Randomly cut springs in a harmonic simple cubic lattice: the zero-point energy

Atoms of mass 1 on an infinite simple cubic lattice move in three dimensions. A spring along the unit vector d costs ½K(d·(x_i − x_j))², with K = 2 to first neighbours (3 springs per atom) and K = 1 to second neighbours (6 springs per atom). Independently, with probability 1/2, each spring is removed.
Bound the quantum ground-state energy per atom, e, with ħ = 1.

Bounds and ranges, including those in percent, are rounded outwards (lower ends down, upper ends up). Gaps and other percentages come from the printed bounds.

Let ξ = 1 or 0 be the factor on a spring's stiffness, so that ξ_k = ⟨ξᵏ⟩ = 1/2 for every k ≥ 1. With D the force-constant matrix in mass-weighted coordinates, e = ½ tr √D per atom. This is 4.1245 to 4.1252 if every ξ = 1, and 0 if every ξ = 0. It is jointly concave in the ξ's and, as a trace norm, jointly convex in their square roots. By Jensen's inequality, the uniform crystal with ξ = 1/2 gives e ≤ 2.917, and that with ξ = 1/4 = ⟨√ξ⟩² gives e ≥ 2.062. The latter is also the energy of two pure domains, up to rounding.

At most μ₀ = 3 modes per atom can have ω > 0. The moments μ_k = tr Dᵏ per atom are sums over closed walks on the springs. Staying on one has the weight K(1/m_i + 1/m_j), and stepping to another at the same atom ±K/m times the cosine of their angle. Using one spring j times brings a factor ξ_j:
μ₁ = 24ξ₁ = 12
μ₂ = 72ξ₂ + 156ξ₁² = 75
μ₃ = 240ξ₃ + 1368ξ₁ξ₂ + 798ξ₁³ = 2247/4
μ₄ = 864ξ₄ + 5952ξ₁ξ₃ + 2802ξ₂² + 14460ξ₁²ξ₂ + 3135ξ₁⁴ = 73983/16

Now 2e sums ω over the modes, and μ_k sums ω²ᵏ. By Hölder's inequality, e ≤ ½√(μ₀μ₁) ≤ 3.000 and e ≥ ½√(μ₁³/μ₂) ≥ 2.399. Polynomials that are nonnegative for ω ≥ 0 and have no odd power beyond ω, summed over the modes, do better:
(ω − 1.5)²(ω − 3)²(ω² + 9ω + 24.75) = ω⁶ − 27ω⁴ + 379.6875ω² − 820.125ω + 501.1875 ≥ 0, so 1640.25e ≤ 501.1875μ₀ + 379.6875μ₁ − 27μ₂ + μ₃, or e ≤ 2.803.
ω(ω − 2)²(ω − 3)²(31ω³ + 310ω² + 1111ω + 1500) = 31ω⁸ − 842ω⁶ + 8623ω⁴ − 50004ω² + 54000ω ≥ 0, so 108000e ≥ 50004μ₁ − 8623μ₂ + 842μ₃ − 31μ₄, or e ≥ 2.620.

Such polynomials with n double roots need the moments up to μ_2n, and the best roots are Gauss nodes. The moments are exact, from an expansion in the fluctuations of ξ with the listed number of terms.
n | μ_2n/μ_(2n−1) | terms | e ≥ | e ≤ | gap/upper bound | seconds from n − 1 to n
2 | 8.23 | 5208 | 2.629 | 2.796 | 6.0% | 0.02
3 | 9.09 | 156084 | 2.694 | 2.765 | 2.6% | 0.6
In all, 2.694 ≤ e ≤ 2.765.

The random mixture lies 30.6% to 34.1% above two pure domains. At other probabilities, with n = 3:
probability | μ₁ | μ₂ | e ≥ | e ≤ | excess over domains
0.1 | 21.6 | 191.16 | 3.8741 | 3.8935 | 4.3% to 4.9%
0.25 | 18 | 141.75 | 3.4832 | 3.5117 | 12.5% to 13.6%
0.75 | 6 | 27.75 | 1.591 | 1.659 | 54.2% to 60.9%
0.9 | 2.4 | 8.76 | 0.6940 | 0.7008 | 68.2% to 70.0%